Ground-state bootstrap of a pair of quartic oscillators

On the whole of ℝ², with ħ = 1, H = ½(p_x² + p_y²) + V and
  V = (x² + y²) + 0.25(x⁴ + y⁴) + 0.5x²y² − 0.25x.
Bound the ground energy E₀ on both sides.

Bounds, including derived ones, are rounded outwards (lower ones down, upper ones up). Widths, growth factors and percentages come from the printed numbers, and keep two significant digits.

Expanded, V = 0.25x⁴ + 0.5x²y² + 0.25y⁴ + x² + y² − 0.25x. The ground state is invariant under y → −y. The partial derivatives of V are
  V_x = x³ + xy² + 2x − 0.25
  V_y = x²y + y³ + 2y
Stationarity, ⟨[H, O]⟩ = 0, gives
  O = xp_x: ⟨p_x²⟩ = ⟨x⁴⟩ + ⟨x²y²⟩ + 2⟨x²⟩ − 0.25⟨x⟩
  O = yp_y: ⟨p_y²⟩ = ⟨x²y²⟩ + ⟨y⁴⟩ + 2⟨y²⟩
  O = p_x: ⟨x³⟩ + ⟨xy²⟩ + 2⟨x⟩ − 0.25 = 0
So E₀ = ⟨ε⟩, with ε = 0.75x⁴ + 1.5x²y² + 0.75y⁴ + 2x² + 2y² − 0.375x.

Every state has ⟨O†O⟩ ≥ 0, and the ground state also has ⟨O†[H, O]⟩ ≥ 0, as O cannot lower its energy. For O = ∂_x + W, with a polynomial W, these are ⟨P⟩ ≥ 0 and ⟨N⟩ ≥ 0, where
  P = xV_x + W² − W_x, N = ½V_xx − 2WV_x + 0.5|∇W|², and likewise in the other variables.

From below:
  O = ∂_x − 0.15 + 1.6x + 0.05x² + 0.05y²: P₁ = 1.0025x⁴ + 1.005x²y² + 0.0025y⁴ + 0.16x³ + 0.16xy² + 4.545x² − 0.015y² − 0.83x − 1.5775
  O = ∂_y + 1.6y: P₂ = x²y² + y⁴ + 4.56y² − 1.6
  ε − 0.5P₁ − 0.5P₂ = 0.24875x⁴ + 0.4975x²y² + 0.24875y⁴ − 0.08x³ − 0.08xy² − 0.2725x² − 0.2725y² + 0.04x + 1.58875
This equals 1.504 + 0.0173x²y² + vᵀGv, where the positive pivots of G's Gaussian elimination show that it is a sum of squares:
  v = (y², x², x, 1), G = [0.24875, 0.2401, −0.04, −0.13625; 0.2401, 0.24875, −0.04, −0.141; −0.04, −0.04, 0.0095, 0.02; −0.13625, −0.141, 0.02, 0.08475], pivots ≈ 0.25, 0.017, 0.0030, 0.0024
Hence E₀ ≥ 1.504.

From above:
  O = ∂_x + 1.8x: N₃ = −3.6x⁴ − 3.6x²y² − 5.7x² + 0.5y² + 0.9x + 2.62
  O = ∂_y + 1.8y: N₄ = −3.6x²y² − 3.6y⁴ + 0.5x² − 5.7y² + 2.62
  −ε − 0.3N₃ − 0.3N₄ − 0.04V_x = 0.33x⁴ + 0.66x²y² + 0.33y⁴ − 0.04x³ − 0.04xy² − 0.44x² − 0.44y² + 0.025x − 1.562
This equals −1.715 + 0.00831x²y² + vᵀGv:
  v = (y², x², x, 1), G = [0.33, 0.325845, −0.02, −0.22; 0.325845, 0.33, −0.02, −0.222; −0.02, −0.02, 0.004, 0.0125; −0.22, −0.222, 0.0125, 0.153], pivots ≈ 0.33, 0.0083, 0.0028, 0.0032
Hence E₀ ≤ 1.715.

Give weight 1 to x and y and weight 2 to each momentum. Both conditions, for all O up to a total weight, and stationarity, for products of two such O, form a semidefinite program in the moments. Its least and greatest ⟨H⟩ bound E₀, and its duals are checked exactly. The width between the bounds is relative to the zero-point energy, E₀ − min V ≈ 1.61.

constraints | free moments | lower | upper | width | seconds
⟨V⟩ with position moments only | 8 | −0.0156 | none | — | 0.02
weight 2, without ⟨O†[H, O]⟩ ≥ 0 | 7 | 1.512 | none | — | 0.02
weight 2 (8 operators) | 9 | 1.512 | 1.71 | 0.12 | 0.03
weight 3 (16 operators) | 19 | 1.59618 | 1.6005 | 0.0027 | 0.06
weight 4 (30 operators) | 29 | 1.59638174 | 1.5963848 | 1.9×10⁻⁶ | 0.1
weight 5 (50 operators) | 47 | 1.59638175 | 1.59638176 | 6.2×10⁻⁹ | 0.5

Trial states give E₀ ≤ 1.59716 (Hartree product) and E₀ ≤ 1.59638176 (44 oscillator states a variable). The bootstrap's upper bound passes the first at weight 4.

With constraints left out at weight 3, each bound's distance from the opposite end of the best interval, [1.59638175, 1.59638176], grows by the factor in brackets:

restriction | lower | upper
momenta appear in no product | 1.5951 (×6.4) | 1.71 (×28)
⟨O†O⟩ only without momenta | 0.82 (×3800) | 1.659 (×15)
⟨O†[H, O]⟩ ≥ 0 only to weight 2, stationarity kept | 1.512 (×420) | 1.71 (×28)
no O of weight 3 acts on x | 1.552 (×220) | 1.657 (×15)
no O of weight 3 acts on y | 1.552 (×220) | 1.658 (×15)

The same constraints bound other means. The further columns are uncertified.

mean of | certified at weight 3 | a loose optimum at weight 2, without ⟨O†[H, O]⟩ ≥ 0 | Hartree product state
x | [0.0801, 0.0822] | 0.077 | 0.081
x² | [0.2884, 0.2908] | 0.31 | 0.29
y² | [0.2823, 0.2847] | 0.31 | 0.28
x²y² | [0.0782, 0.0837] | 0.049 | 0.082
x⁴ | [0.2423, 0.2508] | 0.15 | 0.24
p_x² | [0.8830, 0.8873] | 0.81 | 0.88

The covariance of x² and y² is in [−0.0046, 0.0023], which leaves its sign open. The variance of y is at least 0.282, so the dipole sum rule makes its polarizability at least 4 × 0.282² ≥ 0.318. A Gaussian with variances 0.28 and 0.28, centred at (0.08, 0), gives E₀ ≤ 1.59966, above the best upper bound by 0.20% of the zero-point energy.